NH₂⁸⁺ as an isosceles triangle with an apex of 150°: a lower bound from the local energy, built term by term

An electron moves around these fixed nuclei, with positions (x, y, z) in bohr:
  1: charge 7 at (0, 0, 0)
  2: charge 1 at (0.047, 0.174, 0)
  3: charge 1 at (0.047, −0.174, 0)
E is the ground-state energy. In atomic units, without the constant repulsion between the nuclei, H = −∇²/2 + V, where V is the sum over the nuclei of −(charge)/(distance from the nucleus). Write Δ for ∇².
A variational calculation with many Gaussians gives E ≈ −33.840 (computed). The task is to prove a lower bound without a basis set.

Terms that are alike share a coefficient, and are written as sums:
  Σ is over all the nuclei
  Σ_A is over nucleus 1
  Σ_B is over nuclei 2 and 3
  Σ_K is over the pairs (1, 2) and (1, 3), 0.18 apart
  Σ_L is over the pair (2, 3), 0.35 apart
  Σ_T is over the triple (1, 2, 3)
Inside a sum, a, b and d are the electron's distances from the first, second and third nucleus. So |∇a| = 1 and Δa = 2/a, and c = ∇a·∇b is the cosine of the angle between the directions to the two nuclei. Also r² = x² + y² + z².

The local energy of φ = exp(−S) is
  W = Hφ/φ = V + ΔS/2 − |∇S|²/2.
For any state ψ, integration by parts gives ⟨ψ|H − W|ψ⟩ = ∫|∇ψ − ψ∇φ/φ|²/2 ≥ 0, so E ≥ inf W (Barta's inequality). Here S must be finite inside the region. It may have cusps, but no kink across a surface, which would add a delta function to W. W is concave in the coefficients of S, so optimizing them is a convex problem with one constraint for each configuration, and only a few constraints are active. Adding a multiple of f to S changes W at the rate Δf/2 − ∇S·∇f. It can raise the best bound by at most its coefficient times the sum of these rates, weighted by the active constraints' Lagrange multipliers. Limits are for ε → 0⁺. Where W diverges, the constraint is that its leading coefficient is not negative, and the rates are those of that coefficient. The rates use the printed coefficients. Multipliers and optimized values are only computed. The multipliers add up to 1, apart from those where W diverges, and negligible ones are left out. “Proved” means that W ≥ the bound was verified for all configurations by interval arithmetic on boxes, with 1/r as a coordinate far away, and with each pole bounded through its coefficient. Proved bounds are rounded down, and the gaps and their percentages come from the bounds and E as printed.

Start with S = α Σ_A(a) + β Σ_B(a), a product of orbitals on all the nuclei. W's poles at the nuclei must not be negative, so α ≥ 7 and β ≥ 1. But far away all the ∇a are parallel, so |∇S|² tends to at least 81, and the best bound is only −81/2. S needs each cusp only near its own nucleus.

Each new term comes from a scan of simple ones, with additive constants sized from the variational calculation. Every candidate in turn is added, with all the coefficients roughly optimized, and one is picked by how close its bound comes to the computed E, with a penalty for a long formula. The other candidates shown are sampled afterwards, favouring those that gain, but leaving out any that beat it or nearly tie. Pairs of the candidates shown are tried too, though some may be skipped. A pair is kept only if it looks clearly better than those tried that include the term picked and have no tiny coefficient. The search also tries dropping a term that it added earlier, or changing any additive constant in it. These tries are reported only when they are adopted.

Round 1. About 150 candidates are tried for a term γf, including these:
  f = ln(0.1 + r²), Δf = 6/(0.1 + r²) − 4r²/(0.1 + r²)².
  f = Σ_T(abd/(a + b + d)³).
  f = x²y²/(0.01 + r²)², Δf = 2x²/(0.01 + r²)² + 2y²/(0.01 + r²)² − 44x²y²/(0.01 + r²)³ + 24r²x²y²/(0.01 + r²)⁴.
  f = ln(5 Σ_A(exp(−8a)) + Σ_B(exp(−8a))).
  f = Σ_B(√(0.1 + a²)), Δf = Σ_B(3/√(0.1 + a²) − a²/((0.1 + a²)√(0.1 + a²))).
  f = x²/(0.01 + r²), Δf = 2/(0.01 + r²) − 14x²/(0.01 + r²)² + 8r²x²/(0.01 + r²)³.
With all the coefficients optimized again:
  f | best γ | bound
  ln(0.1 + r²) | no gain (meaning under about 1% of what is left to gain)
  Σ_T(abd/(a + b + d)³) | 1.8 | −37.4
  x²y²/(0.01 + r²)² | no gain
  ln(5 Σ_A(exp(−8a)) + Σ_B(exp(−8a))) | −0.20 | −34.4
  Σ_B(√(0.1 + a²)) | −2.0 | −37.3
  x²/(0.01 + r²) | no gain
Keep ln(5 Σ_A(exp(−8a)) + Σ_B(exp(−8a))), so that S = α Σ_A(a) + β Σ_B(a) + γ ln(5 Σ_A(exp(−8a)) + Σ_B(exp(−8a))).
With γ = −0.2, β = 0.4 and α = 5.54, E ≥ −34.36 is proved, which leaves a gap of 0.52 to the computed E.
At the optimum, the active constraints are:
  (1) (−0.087, 0.14, 0.001), 0.14 from nucleus 2: multiplier 1
  (2) (ε, 0, 0), on nucleus 1: εW → α − 7.31γ − 7 (to three digits), multiplier 1.4

Round 2. About 140 candidates are tried for a term δf, including these:
  f = Σ_A(ln(0.1 + a²)), Δf = Σ_A(6/(0.1 + a²) − 4a²/(0.1 + a²)²).
  f = Σ_K(ab/(0.5 + a + b)), Δf = Σ_K(2a/(b(0.5 + a + b)) + 2b/(a(0.5 + a + b)) + 2c/(0.5 + a + b) − 2a(2 + c)/(0.5 + a + b)² − 2b(2 + c)/(0.5 + a + b)² + 4ab(1 + c)/(0.5 + a + b)³).
  f = y²/(0.1 + r²)², Δf = 2/(0.1 + r²)² − 28y²/(0.1 + r²)³ + 24r²y²/(0.1 + r²)⁴.
  f = Σ_T(ln(a + b + d)).
  f = Σ_K(ln(0.1 + ab)), Δf = Σ_K(2a/(b(0.1 + ab)) + 2b/(a(0.1 + ab)) + 2c/(0.1 + ab) − a²/(0.1 + ab)² − b²/(0.1 + ab)² − 2abc/(0.1 + ab)²).
  f = Σ_A(ln(0.01 + a²)), Δf = Σ_A(6/(0.01 + a²) − 4a²/(0.01 + a²)²).
With all the coefficients optimized again:
  f | rates at (1), (2) | weighted sum | best δ | bound
  Σ_A(ln(0.1 + a²)) | 0.94, 0 | 0.94 | 0.032 | −34.33
  Σ_K(ab/(0.5 + a + b)) | −0.21, 0.53 | 0.53 | 0.69 | −34.04
  y²/(0.1 + r²)² | −100, 0 | −100 | −0.0012 | −34.28
  Σ_T(ln(a + b + d)) | −9.1, 2.8 | −5.2 | −0.052 | −34.09
  Σ_K(ln(0.1 + ab)) | −1.6, 3.6 | 3.4 | 0.081 | −34.11
  Σ_A(ln(0.01 + a²)) | −25, 0 | −25 | −0.024 | −34.25
Keep Σ_K(ab/(0.5 + a + b)), so that S = α Σ_A(a) + β Σ_B(a) + γ ln(5 Σ_A(exp(−8a)) + Σ_B(exp(−8a))) + δ Σ_K(ab/(0.5 + a + b)).
With δ = 0.7, γ = −0.15, β = 0.345 and α = 5.55, E ≥ −34.045 is proved, which leaves a gap of 0.21.
At the optimum, the active constraints are:
  (1) (−0.064, 0.091, 0), 0.11 from nucleus 1: multiplier 0.68
  (2) (0.05, 0.34, 0), 0.17 from nucleus 2: multiplier 0.29
  (3) (−0.06, 0, 0), 0.060 from nucleus 1: multiplier 0.03

Round 3. About 130 candidates are tried for a term ηf, including these:
  f = y²/√(0.01 + r²), Δf = −7y²/((0.01 + r²)√(0.01 + r²)) + 3r²y²/((0.01 + r²)²√(0.01 + r²)) + 2/√(0.01 + r²).
  f = Σ_K(b/(0.2 + a)), Δf = Σ_K(2/(b(0.2 + a)) − 2b/(a(0.2 + a)²) − 2c/(0.2 + a)² + 2b/(0.2 + a)³).
  f = Σ_K(1/(a² + b²)), Δf = Σ_K(−12/(a² + b²)² + 8a²/(a² + b²)³ + 8b²/(a² + b²)³ + 16abc/(a² + b²)³).
  f = Σ_K((a − b)²), Δf = Σ_K(12 − 4a/b − 4b/a − 4c).
  f = Σ_K(b/(0.05 + a)), Δf = Σ_K(2/(b(0.05 + a)) − 2b/(a(0.05 + a)²) − 2c/(0.05 + a)² + 2b/(0.05 + a)³).
With all the coefficients optimized again:
  f | rates at (1), (2), (3) | weighted sum | best η | bound
  y²/√(0.01 + r²) | −4.8, −11, 8.6 | −6.2 | −0.018 | −33.952
  Σ_K(b/(0.2 + a)) | 7.8, −5.4, −40 | 2.5 | 0.0060 | −34.028
  Σ_K(1/(a² + b²)) | 280, 540, 1600 | 400 | 0.000012 | −34.035
  Σ_K((a − b)²) | 0.55, −1.4, −2.8 | −0.12 | −0.17 | −34.029
  Σ_K(b/(0.05 + a)) | 58, 0.51, −73 | 37 | 0.00013 | −34.034
Keep y²/√(0.01 + r²), so that S = α Σ_A(a) + β Σ_B(a) + γ ln(5 Σ_A(exp(−8a)) + Σ_B(exp(−8a))) + δ Σ_K(ab/(0.5 + a + b)) + ηy²/√(0.01 + r²).
With η = −0.02, δ = 0.8, γ = −0.14, β = 0.316 and α = 5.614, E ≥ −33.956 is proved, which leaves a gap of 0.12.
At the optimum, the active constraints are:
  (1) (−0.124, 0, 0), 0.12 from nucleus 1: multiplier 0.59
  (2) (0.08, 0.31, 0), 0.14 from nucleus 2: multiplier 0.21
  (3) (0.03, 0.09, 0.01), 0.086 from nucleus 2: multiplier 0.2

Round 4. About 120 candidates are tried for a term ζf, including these:
  f = Σ_A(√(0.1 + a²)), Δf = Σ_A(3/√(0.1 + a²) − a²/((0.1 + a²)√(0.1 + a²))).
  f = ln(Σ(1/(0.1 + a)²)), for which, with m for the sum, ∇m = Σ((−2/(0.1 + a)³)∇a), Δm = Σ(6/(0.1 + a)⁴ − 4/(a(0.1 + a)³)) and Δf = Δm/m − |∇m|²/m².
  f = Σ_A(√(0.01 + a²)), Δf = Σ_A(3/√(0.01 + a²) − a²/((0.01 + a²)√(0.01 + a²))).
  f = x²/(0.03 + r²)², Δf = 2/(0.03 + r²)² − 28x²/(0.03 + r²)³ + 24r²x²/(0.03 + r²)⁴.
With all the coefficients optimized again:
  f | rates at (1), (2), (3) | weighted sum | best ζ | bound
  Σ_A(√(0.1 + a²)) | 1.4, −2.9, 2.5 | 0.72 | 0.087 | −33.918
  ln(Σ(1/(0.1 + a)²)) | 23, 27, −29 | 13 | 0.0030 | −33.919
  Σ_A(√(0.01 + a²)) | 1.6, −4.5, 4.6 | 0.92 | 0.066 | −33.897
  x²/(0.03 + r²)² | −1400, 55, 440 | −730 | −0.000025 | −33.936
Keep Σ_A(√(0.01 + a²)), so that S = α Σ_A(a) + β Σ_B(a) + γ ln(5 Σ_A(exp(−8a)) + Σ_B(exp(−8a))) + δ Σ_K(ab/(0.5 + a + b)) + ηy²/√(0.01 + r²) + ζ Σ_A(√(0.01 + a²)).
With ζ = 0.065, η = −0.02, δ = 0.75, γ = −0.1453, β = 0.3155 and α = 5.543, E ≥ −33.899 is proved, which leaves a gap of 0.059.
At the optimum, the active constraints are:
  (1) (−0.164, 0, 0), 0.16 from nucleus 1: multiplier 0.58
  (2) (0.045, 0.084, 0.026), 0.094 from nucleus 2: multiplier 0.26
  (3) (0.08, 0.3, 0), 0.13 from nucleus 2: multiplier 0.16
  (4) (ε, 0, 0), on nucleus 1: εW → α − 7.31γ + 0.53δ − 7 (to three digits), multiplier 0.81

Round 5. About 110 candidates are tried for a term κf, including these:
  f = Σ_L(1/(0.1 + ab)), Δf = Σ_L(−2a/(b(0.1 + ab)²) − 2b/(a(0.1 + ab)²) − 2c/(0.1 + ab)² + 2a²/(0.1 + ab)³ + 2b²/(0.1 + ab)³ + 4abc/(0.1 + ab)³).
  f = z²/√(0.01 + r²), Δf = −7z²/((0.01 + r²)√(0.01 + r²)) + 3r²z²/((0.01 + r²)²√(0.01 + r²)) + 2/√(0.01 + r²).
  f = z²/(0.1 + r²), Δf = 2/(0.1 + r²) − 14z²/(0.1 + r²)² + 8r²z²/(0.1 + r²)³.
  f = Σ_L(1/(0.01 + ab)), Δf = Σ_L(−2a/(b(0.01 + ab)²) − 2b/(a(0.01 + ab)²) − 2c/(0.01 + ab)² + 2a²/(0.01 + ab)³ + 2b²/(0.01 + ab)³ + 4abc/(0.01 + ab)³).
  f = Σ_K(ln(0.01 + (a − b)²)), Δf = Σ_K(4(a − b)/(a(0.01 + (a − b)²)) − 4(a − b)/(b(0.01 + (a − b)²)) + 4(1 − c)/(0.01 + (a − b)²) + 8(a − b)²(c − 1)/(0.01 + (a − b)²)²).
  f = Σ_T(ln(a² + b² + d²)).
  f = x²/(0.03 + r²), Δf = 2/(0.03 + r²) − 14x²/(0.03 + r²)² + 8r²x²/(0.03 + r²)³.
With all the coefficients optimized again:
  f | rates at (1), (2), (3), (4) | weighted sum | best κ | bound
  Σ_L(1/(0.1 + ab)) | 68.2, −174, 82.4, 0 | 7.5 | 0.00022 | −33.897
  z²/√(0.01 + r²) | 5.2, 5.9, 3.1, 0 | 5.0 | 0.0021 | −33.888
  z²/(0.1 + r²) | 7.9, 7.9, 5.1, 0 | 7.5 | 0.0012 | −33.889
  Σ_L(1/(0.01 + ab)) | 440, −1730, 963, 0 | −41 | no gain
  Σ_K(ln(0.01 + (a − b)²)) | −17, 280, −47, −17 | 42 | 0.00028 | −33.891
  Σ_T(ln(a² + b² + d²)) | −22, 46, −31, 0 | −5.8 | −0.0010 | −33.894
  x²/(0.03 + r²) | −48, 12, 5.8, 0 | −24 | −0.00058 | −33.887
Keep x²/(0.03 + r²), so that S = α Σ_A(a) + β Σ_B(a) + γ ln(5 Σ_A(exp(−8a)) + Σ_B(exp(−8a))) + δ Σ_K(ab/(0.5 + a + b)) + ηy²/√(0.01 + r²) + ζ Σ_A(√(0.01 + a²)) + κx²/(0.03 + r²).
With κ = −0.0006, ζ = 0.065, η = −0.023, δ = 0.75, γ = −0.1445, β = 0.3152 and α = 5.5503, E ≥ −33.889 is proved, which leaves a gap of 0.049.

In all, S = 5.5503 Σ_A(a) + 0.3152 Σ_B(a) − 0.1445 ln(5 Σ_A(exp(−8a)) + Σ_B(exp(−8a))) + 0.75 Σ_K(ab/(0.5 + a + b)) − 0.023y²/√(0.01 + r²) + 0.065 Σ_A(√(0.01 + a²)) − 0.0006x²/(0.03 + r²)
gives E ≥ −33.889. The gap is 0.14% of the binding energy, −E.